An acceptor in a spherical valence band without spin–orbit coupling under uniaxial strain

The Luttinger parameters are γ₁ = 1 and γ₂ = γ₃ = 0.3. With spin-1 matrices J, in effective atomic units, H = 1.1p² − 0.9(p·J)² − J_z² − 1/r. Enclose E, the lowest level with F_z = L_z + J_z = 2 and odd parity, in the 3D continuum.

Bounds are rounded outwards (lower ones down, upper ones up), and each ε up to which W ≥ 0 is proved is rounded down. Gaps and percentages come from the printed numbers.

The bands' inverse masses are 0.4 and 2.2. At p = 0 the states J_z = 1, 0, −1 have energies −1, 0 and −1, so the lowest edge is E₀ = −1. The kinetic energy is ½p·Gp for a 9×9 matrix G, whose symmetric choice has eigenvalues −0.5 (×3), 1.3 (×5) and 4. The momenta commute, so 0.9iε_abc J_c can be added to G_ab for free, which makes them 0.4 (×8) and 5.8.

The kinetic energy is at least 0.2p², and the sector's lowest Coulomb level has n = 2, so E ≥ −1/(2·0.4·2²) − 1 ≥ −1.3125. From above, the trial function r e^(−λr) with nℓ, m, spin = 2p, 1, 1 has ⟨H⟩ = 0.56λ² − 0.5λ − 1, and λ = 0.45 gives E ≤ −1.1116.

To prove E ≥ ε, show that H − ε has no negative eigenvalue. For a share t of the kinetic energy, write H − ε = [t(p² + λ²)/2 − 1/r] + W. The bracket is diagonal in the Sturmians, which are Coulomb functions with the common exponent λ and ⟨1/r⟩ = 1. Its entries are tλn − 1, with n = radial nodes + ℓ + 1, so only the first few are negative. W is a sum of squares ‖Xψ‖². Projecting each Xψ on a few Sturmians can only lower it, and leaves a finite matrix (Bazley–Fox).

Take t = 0.39, λ = 1.1 and ε = −1.236, so that W = ½p·(G − 0.39)p + diag(0.00005, 1.00005, 0.00005). Drop the last term, which is positive. Let c₁ to c₆ be ψ's coefficients on (nℓ, m, spin) = (2p, 1, 1), (3p, 1, 1), (4p, 1, 1), (4f, 3, −1), (4f, 2, 0), (4f, 1, 1). The bracket is nonnegative on all others, and on these it gives
  −0.142c₁² + 0.287c₂² + 0.716c₃² + 0.716c₄² + 0.716c₅² + 0.716c₆².
Projected on n ≤ 3, the term in p·(G − t)p adds
  0.6698(c₁ + 0.002737c₂ − 0.3145c₃ + 1.478c₄ − 0.8534c₅ + 0.3816c₆)²
  + 0.005495(c₂ + (√10/5)c₃ − (36/73)c₄ + (12√3/73)c₅ − 0.1273c₆)²
  + 0.002750(c₃)²
  + 0.02859(c₄ − 0.4108c₅ + 0.1837c₆)²
  + 0.01021(c₅ − 0.08573c₆)²
  + 0.008566(c₆)².
The sum has the diagonal 0.528, 0.293, 0.787, 2.21, 1.22, 0.823. Eliminating c₆ down to c₁ gives the pivots 0.823, 1.16, 1.54, 0.738, 0.292, 0.034. With no negative pivots, E ≥ −1.236.

Now every square is projected on n ≤ N + 1 and ℓ ≤ max ℓ + 1. The upper bound is Rayleigh–Ritz's on n ≤ N, with its own λ, and both are checked in interval arithmetic.
N | max ℓ | functions | λ | t | lower | upper | gap/binding | seconds, given λ
2 | 1 | 1 | 1.1 | 0.37 | −1.226 | −1.111 | 0.56 | 0.1
3 | 2 | 2 | 1 | 0.398 | −1.213 | −1.111 | 0.50 | 0.2
4 | 3 | 6 | 1 | 0.398 | −1.2071 | −1.2006 | 0.032 | 0.2
6 | 5 | 17 | 1 | 0.398 | −1.20559 | −1.20481 | 0.0038 | 0.2
8 | 6 | 31 | 1 | 0.398 | −1.205394 | −1.20521 | 9.0e-4 | 0.2
11 | 7 | 64 | 1 | 0.398 | −1.205338 | −1.205303 | 1.7e-4 | 0.2
15 | 8 | 104 | 1 | 0.398 | −1.2053243 | −1.2053170 | 3.6e-5 | 0.2
21 | 9 | 200 | 1 | 0.398 | −1.2053207 | −1.20531944 | 6.1e-6 | 0.4
29 | 11 | 358 | 1 | 0.398 | −1.20531984 | −1.205319599 | 1.2e-6 | 0.9
41 | 14 | 634 | 1 | 0.39 | −1.205319659 | −1.205319609 | 2.4e-7 | 2
The binding energy obeys 0.205319609 ≤ E₀ − E ≤ 0.205319659, and relative gaps use its lower end. The earlier lower bounds fall short of the best upper one by 52% (heaviest mass) and 15% (the worked projection).

Keeping only the lowest angular momenta, at N = 15 and the same λ, with t searched afresh:
max ℓ | its weight in ψ at N = 41 (uncertified) | lower | upper
1 | 0.7497 | −1.225 | −1.111
3 | 0.2474 | −1.20580 | −1.2039
5 | 0.0028 | −1.205342 | −1.205274

At N = 15 and λ = 1, a small t leaves more Sturmians with tλn < 1, and a large t makes W ≥ 0 fail sooner:
t | 1/(tλ) | W ≥ 0 is proved up to ε = | lower
0.04 | 25.0 | −1.0200 | none found
0.1 | 10.0 | −1.0500 | −1.205367
0.2 | 5.00 | −1.1000 | −1.205346
0.39 | 2.56 | −1.1950 | −1.2053249
0.398 | 2.51 | −1.1990 | −1.2053243

The best Ritz function's moments (uncertified), with the first trial's in brackets, are ⟨1/r⟩ ≈ 0.416 (0.225), ⟨r⟩ ≈ 3.14 (5.56), ⟨p²⟩ ≈ 0.937 (0.203), ⟨J_z⟩ ≈ 0.510 (1.00) and ⟨J_z²⟩ ≈ 0.997 (1.00).

Other levels, bounded the same way:
sector | level | lower | upper | level − E ≥ | ≤
F_z = 1, even | 1 | −1.84311 | −1.84304 | −0.63780 | −0.63772
F_z = 0, even | 1 | −1.13889 | −1.13888 | 0.06642 | 0.06644
F_z = 1, odd | 1 | −1.24364 | −1.24362 | −0.03833 | −0.03830

The sector's lowest level of H + gJ_z² is concave in g, and its slope is the mean ⟨J_z²⟩. So the chords between lower bounds at ±g and E ≤ −1.205319609 enclose that mean.
g | lower at g | lower at −g | mean ≥ | ≤
0.3 | −0.906436819 | −1.504604188 | 0.9962 | 0.9977
0.03 | −1.175408705 | −1.235234423 | 0.99703 | 0.99717
0.003 | −1.202328388 | −1.208310968 | 0.997073 | 0.997120